Bounds on the magnetization curve of the spin-1 Heisenberg antiferromagnet on the star lattice, J = (1, 3/4)

Spins 1 sit on the infinite star lattice (3.12²). Its 2D cell has six sites (A1 to A6), and A6(0,−1) is A6 shifted by (0,−1) cells. Each cell's nine bonds form two symmetry classes:
class 1, J₁ = 1: A1–A2, A1–A3, A2–A3, A4–A5, A4–A6, A5–A6 (making triangles)
class 2, J₂ = 3/4: A1–A6(0,−1), A2–A4, A3–A5(−1,0) (making dimers)
H = Σ J Sᵢ·Sⱼ − h Σ Sᶻᵢ counts each bond once, with ħ = 1. Bound the ground-state energy per site e at every h ≥ 0, and the field h* at which all spins become polarized.

Decimal bounds and ranges are rounded outwards (lower ends down, upper ends up). Gaps come from the rounded bounds.

Let c₁, c₂ be the mean of ⟨S·S⟩ over each class, and m that of ⟨Sᶻ⟩. Then e = c₁ + (3/8)c₂ − hm. A piece with total spin T has Tᶻ ≤ T, so any rising line under its levels, plotted against T, is an operator inequality in Tᶻ. Averaged over the piece's symmetry copies, it holds for these means in any state. S₁, S₂, … are a piece's spins as listed, and a sum of spins shares its letter with its quantum number.

The bond A1–A2 has levels −2, −1, 1 at T = 0, 1, 2, so c₁ ≥ max[−2, 2m − 2, 4m − 3].
The bond A1–A6(0,−1) likewise gives c₂ ≥ max[−2, 2m − 2, 4m − 3].
(a) On the triangle {A1, A2, A3}, T = S₁+S₂+S₃ gives S₁·S₂ + S₁·S₃ + S₂·S₃ = (1/2)T(T+1) − 3. Its lowest level for each T is −3, −2, 0, 3 at T = 0, 1, 2, 3, and Tᶻ averages to 3m. So
  3c₁ ≥ max[−3, 3m − 3, 6m − 4, 9m − 6].
(b) On the tailed triangle {A1, A6(0,−1), A2, A3}, K = S₃+S₄, L = S₂+K and T = S₁+L give 2S₁·L + S₃·S₄ = T(T+1) − L(L+1) + (1/2)K(K+1) − 4. Its lowest level for each T is −6, −7, −7, −1, 7 at T = 0, 1, 2, 3, 4, and Tᶻ averages to 4m. So
  5c₁ + 2c₂ ≥ max[−7, 24m − 19, 32m − 25].

Minimizing e under these, with c₁ ≤ 1, c₂ ≤ 1 and |m| ≤ 1, gives a broken line:
h | optimal c₁, c₂ | optimal m | e ≥
0 to 1/16 | −1, −1 | 0 | −11/8
1/16 to 7/4 | −7/9, −14/9 | 2/9 | −49/36 − (2/9)h
7/4 to 11/4 | −2/3, −4/3 | 1/3 | −7/6 − (1/3)h
11/4 to 7/2 | −1/3, −1 | 1/2 | −17/24 − (1/2)h
7/2 to 9/2 | 0, −1/3 | 2/3 | −1/8 − (2/3)h
above 9/2 | 1, 1 | 1 | 11/8 − h
As e is concave in h, and its slope is at least −1, only the corners need proof, each by a positive combination of the inequalities. For example:
  h = 0: e = (1/16)c₁ + (3/16)(5c₁ + 2c₂) ≥ −1/16 − 21/16 = −11/8
  h = 11/4: e = (3/8)(c₂ − 2m) + (c₁ − 2m) ≥ −3/4 − 4/3 = −25/12
  h = 9/2: e = (3/8)(c₂ − 4m) + (c₁ − 3m) ≥ −9/8 − 2 = −25/8

Trial states give upper bounds. In the cone state the spins have azimuth 0° at A1, 120° at A2, 240° at A3, 300° at A4, 60° at A5, 180° at A6 in every cell, and one polar angle θ. So e ≤ −(7/8) sin²θ + (11/8) cos²θ − h cos θ, which is least at cos θ = (2/9)h, up to 1.
State 1 has each class-1 triangle at its lowest level with T = Tᶻ = 0: c₁ = −1, c₂ = 0 and m = 0, so e ≤ −1.
State 2 has all spins up: c₁ = 1, c₂ = 1 and m = 1, so e ≤ 11/8 − h.

The pieces are added one at a time below. Gaps are relative to 1.000, the size of the trial energy at h = 0. The last column is what the inequalities allow once e is at most the trial energy, before that is rounded.
h | e ≥ from bonds | with (a) | with (b) | e ≤ | gap | m over its saturated value
0 | −2.750 | −1.750 | −1.375 | −1.000 (state 1) | 38% | ≤ 0.40
1 | −2.750 | −1.750 | −1.584 | −1.000 (state 1) | 58% | ≤ 0.59
2 | −2.750 | −1.834 | −1.834 | −1.319 (cone) | 52% | ≤ 0.73
3 | −2.875 | −2.209 | −2.209 | −1.875 (cone) | 33% | 0.17 to 0.84
4 | −3.375 | −2.792 | −2.792 | −2.652 (cone) | 14% | 0.45 to 0.95

Above h = 9/2 the lower bound equals the polarized state's energy, so h* ≤ 9/2 = 4.5. The cone is lower than that state up to h = 9/2. So h* = 9/2 exactly.